A massless particle in a power-law potential in two dimensions: local-energy bounds for a nonlocal operator

In the continuum in two dimensions (ħ = c = 1), H = |p| + V(r), where |p| = √(−∇²) and V = r^(3/4). Bound the lowest level E for m = 0, |m| = 1 and |m| = 3. Gaps are relative to the kinetic energy.

Bounds are rounded outwards (lower ones down, upper ones up). Gaps come from the printed numbers.

Dividing out r^|m| turns each sector into the radial problem in D = 2 + 2|m| dimensions. The kernel of |p| is negative off the diagonal, so Barta's inequality survives: E ≥ inf L, with L = V + (|p|ψ)/ψ, for any positive ψ. Take ψ = z^h Q(z), with z = a²/(a² + r²), h = (D + 1)/2 and a polynomial Q. Since z^h is the Poisson kernel, |p| acts on it by a derivative in a, and further derivatives give |p|z^(h+j) = z^h Tⱼ(z)/a, with T₀ = 2hz − 1 and Tⱼ₊₁ = Tⱼ + [Tⱼ/2 − (1 − z)(hTⱼ + zTⱼ′)]/(h + j). For each number of terms, a is chosen anew and linear programs choose Q, which is rounded to integers, and interval arithmetic proves each infimum. The tables show L at a few radii, the Ritz upper bound from the same functions, and the gap between the two bounds.

For m = 0, D = 2, and the recursion starts with T₀ = −1 + 3z, T₁ = −1/3 − 2z + 5z², T₂ = −1/5 − 3z/5 − 3z² + 7z³ and T₃ = −1/7 − 12z/35 − 6z²/7 − 4z³ + 9z⁴.
- a = 1.2 and Q = 1 give L = V + (−5 + 15z)/6 ≥ 1.48, tightest at r ≈ 1.7. This ψ has ⟨|p|⟩ = 5/6 and ⟨V⟩ ≈ 0.91376.
- a = 1.2 and Q = 6 − z give L = V + (−85 + 300z − 75z²)/(18Q) ≥ 1.55, tightest at r ≈ 0 and 1.7.
- a = 1 and Q = 16 − 19z + 9z² give L = V + (−172 + 1209z − 1830z² + 945z³)/(15Q) ≥ 1.679, tightest at r ≈ 0.60 and 1.6.
- a = 1.2 and Q = 11 + 156z − 558z² + 888z³ − 692z⁴ + 215z⁵ give L ≥ 1.707, tightest at r ≈ 0.51 and 1.1.
- With four terms the search removed under 15% of the error, so no bound is listed.
terms | L(0.2) | L(0.5) | L(1) | L(2.5) | L(5) | lower | upper | gap | lower bound's time
1 | 1.898 | 1.891 | 1.642 | 1.623 | 2.647 | 1.48 | 1.7471 | 36% | 20 ms
2 | 1.801 | 1.848 | 1.677 | 1.688 | 2.700 | 1.55 | 1.7381 | 25% | 0.1 s
3 | 1.827 | 1.691 | 1.710 | 1.803 | 2.785 | 1.679 | 1.7369 | 7.8% | 0.1 s
6 | 1.819 | 1.707 | 1.708 | 1.714 | 2.286 | 1.707 | 1.7271 | 2.7% | 0.2 s
With up to eight terms Ritz reaches 1.7270, which leaves a gap of 2.7% of the kinetic energy, itself about 0.740.

For |m| = 1, D = 4, and the recursion starts with T₀ = −1 + 5z, T₁ = −1/5 − 2z + 7z², T₂ = −3/35 − 3z/7 − 3z² + 9z³ and T₃ = −1/21 − 4z/21 − 2z²/3 − 4z³ + 11z⁴.
- a = 1.5 and Q = 1 give L = V + (−2 + 10z)/3 ≥ 2.19, tightest at r ≈ 2.3. This ψ has ⟨|p|⟩ = 4/3 and ⟨V⟩ ≈ 1.2068.
- a = 1.5 and Q = 5 − 2z give L = V + (−46 + 290z − 140z²)/(15Q) ≥ 2.29, tightest at r ≈ 0 and 2.3.
- a = 1.5 and Q = 17 − 24z + 12z² give L = V + (−926 + 8950z − 14280z² + 7560z³)/(105Q) ≥ 2.448, tightest at r ≈ 1.1 and 2.0.
- a = 1.5 and Q = 36 + 197z − 922z² + 1557z³ − 1221z⁴ + 373z⁵ give L ≥ 2.468, tightest at r ≈ 1.3 and 2.5.
- With four terms the search removed under 15% of the error, so no bound is listed.
terms | L(0.3) | L(1) | L(2) | L(4) | L(10) | lower | upper | gap | lower bound's time
1 | 2.94 | 2.64 | 2.22 | 2.57 | 5.03 | 2.19 | 2.541 | 33% | 5 ms
2 | 2.65 | 2.62 | 2.31 | 2.65 | 5.09 | 2.29 | 2.491 | 19% | 90 ms
3 | 2.679 | 2.450 | 2.448 | 2.811 | 5.198 | 2.448 | 2.4908 | 4.0% | 0.1 s
6 | 2.569 | 2.477 | 2.477 | 2.674 | 4.955 | 2.468 | 2.4829 | 1.4% | 0.3 s
With up to eight terms Ritz reaches 2.4827, which leaves a gap of 1.4% of the kinetic energy, itself about 1.06.

For |m| = 3, D = 8, and the recursion starts with T₀ = −1 + 9z, T₁ = −1/9 − 2z + 11z², T₂ = −1/33 − 3z/11 − 3z² + 13z³ and T₃ = −5/429 − 12z/143 − 6z²/13 − 4z³ + 15z⁴.
- a = 2.5 and Q = 1 give L = V + (−2 + 18z)/5 ≥ 3.2, tightest at r = 0. This ψ has ⟨|p|⟩ = 8/5 and ⟨V⟩ ≈ 1.8753.
- a = 2.5 and Q = 2 + z give L = V + (−38 + 288z + 198z²)/(45Q) ≥ 3.31, tightest at r ≈ 0 and 3.1.
- a = 2 and Q = 15 − 32z + 20z² give L = V + (−1193 + 19161z − 40788z² + 25740z³)/(198Q) ≥ 3.418, tightest at r ≈ 3.1.
- a = 2.5 and Q = 4 + 8z − 23z² + 14z³ give L = V + (−11210 + 64602z + 387486z² − 913770z³ + 540540z⁴)/(6435Q) ≥ 3.439, tightest at r ≈ 3.0.
- a = 2.5 and Q = 1 + 1926z − 5993z² + 8268z³ − 5762z⁴ + 1695z⁵ give L ≥ 3.4484, tightest at r ≈ 0, 1.6 and 2.8.
terms | L(0.5) | L(1.5) | L(3) | L(6) | L(15) | lower | upper | gap | lower bound's time
1 | 3.66 | 3.60 | 3.35 | 3.97 | 7.32 | 3.2 | 3.476 | 19% | 6 ms
2 | 3.76 | 3.64 | 3.32 | 3.93 | 7.29 | 3.31 | 3.467 | 11% | 80 ms
3 | 4.812 | 3.424 | 3.420 | 3.977 | 7.318 | 3.418 | 3.4638 | 3.1% | 0.1 s
4 | 3.779 | 3.446 | 3.440 | 3.969 | 7.282 | 3.439 | 3.4604 | 1.4% | 0.2 s
6 | 3.697 | 3.4501 | 3.4493 | 3.834 | 6.371 | 3.4484 | 3.4599 | 0.78% | 0.3 s
With up to eight terms Ritz reaches 3.4598, which leaves a gap of 0.77% of the kinetic energy, itself about 1.48.

The step from m = 0 to |m| = 1 is between 0.741 and 0.776.